Anticommuting sets for a cluster–Ising model on an infinite diamond chain

Each site has a spin ½ with Pauli matrices X, Y, Z, and a string is a product of these. H is the sum of h over all shifts of the site numbers by multiples of 3. Enclose the ground-state energy per cell, e₀, for
  (a) h = −2Z₂Z₃X₄Z₅Z₆ − 2Z₁X₂Z₃Z₄ − 2Z₁Z₂X₃Z₄ − Z₁Z₂ − Z₁Z₃ − Z₂Z₃ − Z₂Z₄ − Z₃Z₄
  (b) h = −Z₂Z₃X₄Z₅Z₆ − Z₁X₂Z₃Z₄ − Z₁Z₂X₃Z₄ − 3X₁X₂ − 4X₁X₃ − 4X₂X₃ − 2X₂X₄ − 4X₃X₄
  (c) h = −4Z₂Z₃X₄Z₅Z₆ − 4Z₁X₂Z₃Z₄ − 4Z₁Z₂X₃Z₄ − Z₁Z₂ − Z₁Z₃ − 3Z₂Z₃ − Z₂Z₄ − Z₃Z₄

Bounds are rounded outwards (lower ones down, upper ones up). Percentages come from the rounded numbers as printed.

(a) Giving each term its own lowest eigenvalue, e₀ ≥ −11. After averaging the state over shifts, a string and its shifts have the same mean. These terms anticommute:
  Z₂Z₃X₄Z₅Z₆ with Z₂Z₄, Z₃Z₄, Z₄Z₅, Z₄Z₆
  Z₁X₂Z₃Z₄ with Z₁Z₂, Z₂Z₃, Z₂Z₄
  Z₁Z₂X₃Z₄ with Z₁Z₃, Z₂Z₃, Z₃Z₄
A sum Σ aP of mutually anticommuting strings squares to Σ a², so it is at least −√(Σ a²). Splitting the terms into such groups,
  −Z₂Z₃ − 2Z₁Z₂X₃Z₄ ≥ −√(1 + 4) = −√5
  −Z₂Z₄ − 2Z₁X₂Z₃Z₄ ≥ −√(1 + 4) = −√5
  −Z₃Z₄ − 2Z₂Z₃X₄Z₅Z₆ ≥ −√(1 + 4) = −√5
  −Z₁Z₂ − Z₁Z₃ ≥ −2 (term by term)
and e₀ ≥ −2 − 3√5 ≥ −8.7083.

Putting a = ⟨P⟩ gives Σ⟨P⟩² ≤ 1 on any such set. These inequalities can be added with weights, even where the sets overlap. The weighted sets
  3 × {Z₁Z₂X₃Z₄, Z₁Z₃}
  1 × {Z₁Z₂X₃Z₄, Z₂Z₃}
  1 × {Z₁Z₂X₃Z₄, Z₃Z₄}
  3 × {Z₁X₂Z₃Z₄, Z₁Z₂}
  2 × {Z₁X₂Z₃Z₄, Z₂Z₃}
  3 × {Z₂Z₃X₄Z₅Z₆, Z₂Z₄}
  2 × {Z₂Z₃X₄Z₅Z₆, Z₃Z₄}
add up to 5⟨Z₂Z₃X₄Z₅Z₆⟩² + 5⟨Z₁X₂Z₃Z₄⟩² + 5⟨Z₁Z₂X₃Z₄⟩² + 3⟨Z₁Z₂⟩² + 3⟨Z₁Z₃⟩² + 3⟨Z₂Z₃⟩² + 3⟨Z₂Z₄⟩² + 3⟨Z₃Z₄⟩² ≤ 15. By Cauchy–Schwarz, with each squared coupling divided by its coefficient in that sum,
  ⟨h⟩² ≤ 15·(4/5 + 4/5 + 4/5 + 1/3 + 1/3 + 1/3 + 1/3 + 1/3) = 61,
so e₀ ≥ −√61 ≥ −7.8103.

For an upper bound, start from the uniform mixture with Z₁Z₂ = Z₂Z₃ = Z₃Z₄ = 1, repeated every three sites. With c = cos θ and s = sin θ, U = exp(iθG/2) has U†PU = cP + i·sPG if P anticommutes with G. Apply U, with all its repeats, in turn for
  G = Z₁Y₂Z₄, c₁ = 4/5, s₁ = −3/5
  G = Z₁Z₂Y₃, c₂ = 4/5, s₂ = −3/5
  G = Z₂Y₄Z₅Z₆, c₃ = 12/13, s₃ = −5/13
Only products of the fixed strings have nonzero means in the starting state, so ⟨Z₂Z₃X₄Z₅Z₆⟩ = −c₂s₃ = 4/13, ⟨Z₁X₂Z₃Z₄⟩ = −s₁ = 3/5, ⟨Z₁Z₂X₃Z₄⟩ = −s₂c₃ = 36/65, ⟨Z₁Z₂⟩ = ⟨Z₂Z₄⟩ = c₁c₃ = 48/65, ⟨Z₁Z₃⟩ = ⟨Z₃Z₄⟩ = c₂c₃ = 48/65, ⟨Z₂Z₃⟩ = c₁c₂ = 16/25. This gives ⟨h⟩ = −2·(4/13) − 2·(3/5) − 2·(36/65) − 48/65 − 48/65 − 16/25 − 48/65 − 48/65 = −2118/325 ≤ −6.5169.

Hence −7.8103 ≤ e₀ ≤ −6.5169, a gap of 20% of the trial energy's depth below the spectrum's mean (at 0). A ring of 12 sites gives −6.967 (uncertified).

(b) Term by term, e₀ ≥ −20. These terms anticommute:
  Z₂Z₃X₄Z₅Z₆ with X₁X₂, X₁X₃, X₂X₄, X₃X₄, X₄X₅, X₄X₆, X₅X₇, X₆X₇
  Z₁X₂Z₃Z₄ with X₁X₂, X₂X₃, X₂X₄, X₄X₅, X₄X₆
  Z₁Z₂X₃Z₄ with X₁X₃, X₂X₃, X₃X₄, X₄X₅, X₄X₆
  X₂X₄ with Z₄X₅Z₆Z₇, Z₄Z₅X₆Z₇
  X₃X₄ with Z₄X₅Z₆Z₇, Z₄Z₅X₆Z₇
Grouping the terms,
  −4X₁X₃ − Z₁Z₂X₃Z₄ ≥ −√(16 + 1) = −√17
  −4X₂X₃ − Z₁X₂Z₃Z₄ ≥ −√(16 + 1) = −√17
  −4X₃X₄ − Z₂Z₃X₄Z₅Z₆ ≥ −√(16 + 1) = −√17
  −3X₁X₂ − 2X₂X₄ ≥ −5 (term by term)
and e₀ ≥ −5 − 3√17 ≥ −17.3694.

The weighted sets
  4 × {Z₁Z₂X₃Z₄, X₁X₃}
  2 × {Z₁Z₂X₃Z₄, X₃X₄}
  4 × {Z₁X₂Z₃Z₄, X₂X₃}
  2 × {Z₁X₂Z₃Z₄, X₂X₄}
  3 × {Z₂Z₃X₄Z₅Z₆, X₁X₂}
  2 × {Z₂Z₃X₄Z₅Z₆, X₃X₄}
add up to 5⟨Z₂Z₃X₄Z₅Z₆⟩² + 6⟨Z₁X₂Z₃Z₄⟩² + 6⟨Z₁Z₂X₃Z₄⟩² + 3⟨X₁X₂⟩² + 4⟨X₁X₃⟩² + 4⟨X₂X₃⟩² + 2⟨X₂X₄⟩² + 4⟨X₃X₄⟩² ≤ 17. By Cauchy–Schwarz,
  ⟨h⟩² ≤ 17·(1/5 + 1/6 + 1/6 + 9/3 + 16/4 + 16/4 + 4/2 + 16/4) = 4471/15,
so e₀ ≥ −17.2647.

For an upper bound, take the uniform mixture with X₁X₂ = X₁X₃ = X₃X₄ = 1, repeated every three sites. Only products of the fixed strings have nonzero means, so ⟨Z₂Z₃X₄Z₅Z₆⟩ = ⟨Z₁X₂Z₃Z₄⟩ = ⟨Z₁Z₂X₃Z₄⟩ = 0, ⟨X₂X₃⟩ = ⟨X₂X₄⟩ = 1. This gives ⟨h⟩ = −3 − 4 − 4 − 2 − 4 = −17.

Hence −17.2647 ≤ e₀ ≤ −17, a gap of 1.6% of the trial energy's depth below the spectrum's mean (at 0). A ring of 12 sites gives −17.062.

(c) Term by term, e₀ ≥ −19. These terms anticommute:
  Z₂Z₃X₄Z₅Z₆ with Z₂Z₄, Z₃Z₄, Z₄Z₅, Z₄Z₆
  Z₁X₂Z₃Z₄ with Z₁Z₂, Z₂Z₃, Z₂Z₄
  Z₁Z₂X₃Z₄ with Z₁Z₃, Z₂Z₃, Z₃Z₄
Grouping the terms,
  −3Z₂Z₃ − 4Z₁X₂Z₃Z₄ ≥ −√(9 + 16) = −5
  −Z₂Z₄ − 4Z₂Z₃X₄Z₅Z₆ ≥ −√(1 + 16) = −√17
  −4Z₁Z₂X₃Z₄ − Z₃Z₄ ≥ −√(16 + 1) = −√17
  −Z₁Z₂ − Z₁Z₃ ≥ −2 (term by term)
and e₀ ≥ −7 − 2√17 ≥ −15.2463.

The weighted sets
  3 × {Z₁Z₂X₃Z₄, Z₁Z₃}
  4 × {Z₁Z₂X₃Z₄, Z₂Z₃}
  2 × {Z₁X₂Z₃Z₄, Z₁Z₂}
  5 × {Z₁X₂Z₃Z₄, Z₂Z₃}
  3 × {Z₂Z₃X₄Z₅Z₆, Z₂Z₄}
  3 × {Z₂Z₃X₄Z₅Z₆, Z₃Z₄}
  1 × {Z₂Z₃X₄Z₅Z₆, Z₄Z₅}
add up to 7⟨Z₂Z₃X₄Z₅Z₆⟩² + 7⟨Z₁X₂Z₃Z₄⟩² + 7⟨Z₁Z₂X₃Z₄⟩² + 3⟨Z₁Z₂⟩² + 3⟨Z₁Z₃⟩² + 9⟨Z₂Z₃⟩² + 3⟨Z₂Z₄⟩² + 3⟨Z₃Z₄⟩² ≤ 21. By Cauchy–Schwarz,
  ⟨h⟩² ≤ 21·(16/7 + 16/7 + 16/7 + 1/3 + 1/3 + 9/9 + 1/3 + 1/3) = 193,
so e₀ ≥ −√193 ≥ −13.8925.

For an upper bound, start from the uniform mixture with Z₁Z₂ = Z₂Z₃ = Z₃Z₄ = 1, repeated every three sites. Apply U, with all its repeats, in turn for
  G = Z₂Z₃Y₄Z₆, c₁ = 21/29, s₁ = −20/29
  G = Z₁Y₂Z₄, c₂ = 21/29, s₂ = −20/29
  G = Z₁Y₃Z₄, c₃ = 12/13, s₃ = −5/13
Then ⟨Z₂Z₃X₄Z₅Z₆⟩ = −s₁ = 20/29, ⟨Z₁X₂Z₃Z₄⟩ = −s₂c₃ = 240/377, ⟨Z₁Z₂X₃Z₄⟩ = −c₂s₃ = 105/377, ⟨Z₁Z₂⟩ = ⟨Z₂Z₄⟩ = c₁c₂ = 441/841, ⟨Z₁Z₃⟩ = ⟨Z₃Z₄⟩ = c₁c₃ = 252/377, ⟨Z₂Z₃⟩ = c₂c₃ = 252/377. This gives ⟨h⟩ = −4·(20/29) − 4·(240/377) − 4·(105/377) − 441/841 − 252/377 − 3·(252/377) − 441/841 − 252/377 ≤ −10.8100.

Hence −13.8925 ≤ e₀ ≤ −10.8100, a gap of 29% of the trial energy's depth below the spectrum's mean (at 0). A ring of 12 sites gives −12.958.